Onsager's bound for 60 ions in an anisotropic harmonic trap

60 classical point ions move in three dimensions: 40 of kind A (charge q = 1) and 20 of kind B (charge q = 6). A pair at distance r has the energy qq′/r, and the trap gives each particle q(x² + 4y² + 4z²)/2. Enclose the lowest energy E₀.

Bounds are rounded outwards (lower ones down, upper ones up), and the balanced spring constants down. Gaps come from the printed bounds, and shares of the gap are rounded so that they add up.

Onsager's idea is to smear each charge over a ball of radius a. By Newton's theorem that can only lower the repulsions, and it adds the self-energy 3q²/(5a). The result is a charged fluid, whose energy is convex in its density, so it can't lie below the fluid's equilibrium.

The fluid. A uniform ellipsoid with charge Q = 160 cancels the trap if its semi-axes have the product 3Q/9 = 160/3 and its depolarizing factors are 1/9, 4/9 and 4/9. The semi-axes X, Y, Z = 7.73697, 2.62552, 2.62552 balance spring constants of 0.99999, 3.99997, 3.99997, just below the true ones, which keeps the bound valid. Its energy is 0.9Q² R_F(X², Y², Z²) = 23040 × 0.2395977 ≈ 5520.33, with Carlson's elliptic integral.

Smearing also raises a particle's trap energy by (9/10)qa². The two costs are least at a³ = (1/3)q, when the ball has the fluid's density, and then total 0.9q²/a. The table uses the unrounded a.
kind | a | cost each | cost in all
A | 0.6934 | 1.29802 | 51.92
B | 1.2599 | 25.7159 | 514.32
Subtracting 566.24 gives E₀ ≥ 4954.09.

The best of 300 numerical descents gives 4954.09 ≤ E₀ ≤ 4960.27. Smearing adds 41.94 to each of its second moments Σqx², which the table compares with the fluid's.
axis | fluid's edge | farthest particle | fluid's moment | crystal's | smeared crystal's
x | 7.74 | 6.55 | 1916 | 1873 | 1915
y | 2.63 | 1.97 | 220.6 | 178.6 | 220.5
z | 2.63 | 1.96 | 220.6 | 179.8 | 221.7

Overlapping balls account for 11.8% of the gap (uncertified, from unrounded values): 30 AA pairs within 1.39, the closest at 1.15 (0.1%); 117 AB pairs within 1.95, the closest at 1.58 (6.4%) and 47 BB pairs within 2.52, the closest at 2.08 (5.3%). The rest is the smeared crystal's energy above the fluid's. Relative to the correlation energy, 560.1, by which the crystal undercuts the 5520.33 of the fluid, the gap is 1.1%. Other shapes, each at its best size, do no better:
smearing | lower bound | gap
hollow spheres | 4925.8 | 6.2%
Gaussian clouds | 4934.8 | 4.5%
balls of one radius, 1.166 | 4933.4 | 4.8%

By the virial theorem the trap holds a third of E₀, so in any ground state its energy is between 1651.36 and 1653.43.